Moment hierarchy for the spin-1/2 anisotropic XY model on the Lieb lattice, η = 0.5

Spins 1/2 with Pauli matrices X, Y, Z sit on the infinite Lieb lattice (a square lattice with an extra site on every bond). Its 2D cell has three sites (A, B1, B2), and B1(0,1) is B1 shifted by (0,1) cells. Each cell's four bonds are equivalent, with J = 1: A–B1, A–B1(0,1), A–B2, A–B2(1,0).
H = Σ J (XᵢXⱼ + η YᵢYⱼ) counts each bond once, with η = 0.5. Bound the ground-state energy per site, e.

Bounds and proved ranges are rounded outwards (lower ends down, upper ends up), and a tiny safety margin can shift even round values. Gaps and percentages come from the printed numbers.

Let x be the mean of ⟨XX⟩ over the bonds and y that of ⟨YY⟩ over the bonds. Then e = (4/3)x + (2/3)y. Squares give a first bound. Products are symmetrized, so that anticommuting strings cancel, and a string outside H is bounded by ±1.
Call A site 0 and B1, B2, B1(0,1), B2(1,0) sites 1 to 4, with T₁ = X₀X₁+X₀X₂+X₀X₃+X₀X₄ and T₂ = Y₀Y₁+Y₀Y₂+Y₀Y₃+Y₀Y₄. For V = 4.9 + T₁ + 0.5 T₂,
  0 ≤ V² = 24.01 + 9.8 T₁ + 4.9 T₂ + T₁² + T₁T₂ + 0.25 T₂².
On average T₁ = 4x, T₂ = 4y, T₁² ≤ 16, T₁T₂ ≤ 4 and T₂² ≤ 16, so 39.2 x + 19.6 y ≥ −48.01.
Multiplying by 0.03401 gives e ≥ −1.63283 + R, with the remainder R = 0.00015 x + 0.00008 y (rounded away from zero). Since x ≥ −1 and y ≥ −1, R ≥ −0.00023. So e ≥ −1.6331.

Any state bounds e from above. These repeat a unit along the given cell vectors, perhaps with commuting or disjoint gates on top, so that interval arithmetic can evaluate them on the infinite lattice.
optimized unit | repeated by | e ≤
three unentangled spins | (1,0) (0,1) | −1.3333
three spins with 4 commuting gates exp(−iθSᶻSᶻ), one a bond, in local axes | (1,0) (0,1) | −1.3746
one 12-site cluster | (2,0) (0,2) | −1.3648
one 12-site cluster joined by three 4-site gates | (2,0) (0,2) | −1.3754

The matrix ⟨P†Q⟩ over any list of operators is positive semidefinite in every state. A ground state averaged over symmetries keeps its energy, so entries can be equated under translations and 8 point operations, and many vanish or coincide by spin symmetries and time reversal. Optimizing over the remaining entries, or moments, is a semidefinite program, whose dual certificate is verified in interval arithmetic. Lists are centred on A and B1, with 1 included, and reach is the sum of an operator's sites' distances from the centre, in bonds. For example, with A, B1, B2, B1(0,1) as sites 0 to 3, the matrix's real part includes
P \ Q | X₀ | X₁ | X₂ | iZ₀Y₂ | iZ₀Y₃
X₀ | 1 | x | x | y | y
X₁ | x | 1 | ⟨X₁X₂⟩ | 0 | 0
X₂ | x | ⟨X₁X₂⟩ | 1 | −⟨Z₀Z₂⟩ | 0
iZ₀Y₂ | y | 0 | −⟨Z₀Z₂⟩ | 1 | ⟨Y₂Y₃⟩
iZ₀Y₃ | y | 0 | 0 | ⟨Y₂Y₃⟩ | 1

rung | operators added (how many at each centre) | moments | e ≥ | relative gap to −1.3754 | uncertified x, y | seconds
1 | X, Y, Z to reach 1 (15+9); H's own bond strings to reach 1 (8+4) | 12 | −1.4908 | 8.4% | −0.89, −0.45 | <0.1
2 | X, Y, Z to reach 4 (87+93); H's own bond strings to reach 5 (40+28) | 186 | −1.4908 | 8.4% | −0.89, −0.45 | <0.1
3 | other Pauli strings on bonds to reach 5 (140+98) | 495 | −1.3818 | 0.47% | −0.96, −0.15 | 0.3
4 | products of spins two steps apart to reach 2 (90+63) | 1047 | −1.3785 | 0.23% | −0.96, −0.14 | 0.7
5 | three-spin products to reach 2 (162+27) | 1395 | −1.3767 | 0.095% | −0.97, −0.13 | 2
6 | X, Y, Z to reach 5 (147+123); H's own bond strings to reach 11 (144+144); other Pauli strings on bonds to reach 9 (364+322); products of spins two steps apart to reach 4 (198+171); three-spin products to reach 5 (270+351) | 6624 | −1.3760 | 0.044% | −0.97, −0.13 | 78
Three-spin products live on connected triples.

Starting from rung 5's −1.3767, each group of operators is either dropped or extended by one shell, and the extensions' gains were used to choose rung 6:
operators | e ≥ if dropped | next reach (how many) | moments | e ≥ if extended
X, Y, Z | −1.3776 | 5 (147+123) | 1839 | −1.3766
H's own bond strings | −1.3767 | 7 (64+64) | 1601 | −1.3765
other Pauli strings on bonds | −1.3778 | 7 (224+224) | 1917 | −1.3765
products of spins two steps apart | −1.3770 | 4 (198+171) | 2382 | −1.3765
three-spin products | −1.3785 | 3 (270+189) | 1668 | −1.3762
Dropping three-spin products costs most, 0.0018 or 138% of that rung's gap. Of the extensions that were run, that of three-spin products gains most, 0.0005 or 38% of that rung's gap.

Rung 6 raises the −1.6331 worked out above to −1.3760, with a separate certificate that isn't printed. So −1.3760 ≤ e ≤ −1.3754. Diagonalizing 12 sites with periods (2,0) (0,2) gives an uncertified −1.3767, which the lower bound rules out for the infinite lattice. Minimizing and maximizing a mean under rung 5 and e ≤ −1.3754 bounds it too.
symmetry-averaged mean | rung 6, uncertified | best trial state | proved range
x | −0.967 | −0.968 | −0.977 to −0.952
y | −0.131 | −0.128 | −0.159 to −0.111
XX on A–A(1,0) (2 steps) | 0.936 | not run | 0.909 to 0.955
XX on A–B1(1,0) (3 steps) | −0.950 | not run | −0.966 to −0.927
XX on A–B1(0,−1) (3 steps) | −0.950 | not run | −0.966 to −0.926
XX on A–A(1,1) (4 steps) | 0.935 | not run | 0.901 to 0.956
XX on A–A(2,0) (4 steps) | 0.935 | not run | not run

At other values of η, rung 5 and a state with commuting gates, its repeating unit and angles chosen afresh for each row, give these bounds, beside the rung's uncertified means:
η | e ≥ | e ≤ | relative gap | x | y | XX on A–A(1,0)
−0.1 | −1.3351 | −1.3349 | 0.015% | −1.00 | 0.03 | 1.00
0.1 | −1.3351 | −1.3349 | 0.015% | −1.00 | −0.03 | 1.00
0.3 | −1.3486 | −1.3482 | 0.030% | −0.99 | −0.08 | 0.98
0.7 | −1.4213 | −1.4137 | 0.54% | −0.92 | −0.20 | 0.86
0.9 | −1.4886 | −1.4649 | 1.6% | −0.83 | −0.32 | 0.72
1.3 | −1.8737 | −1.8591 | 0.79% | −0.23 | −0.90 | 0.06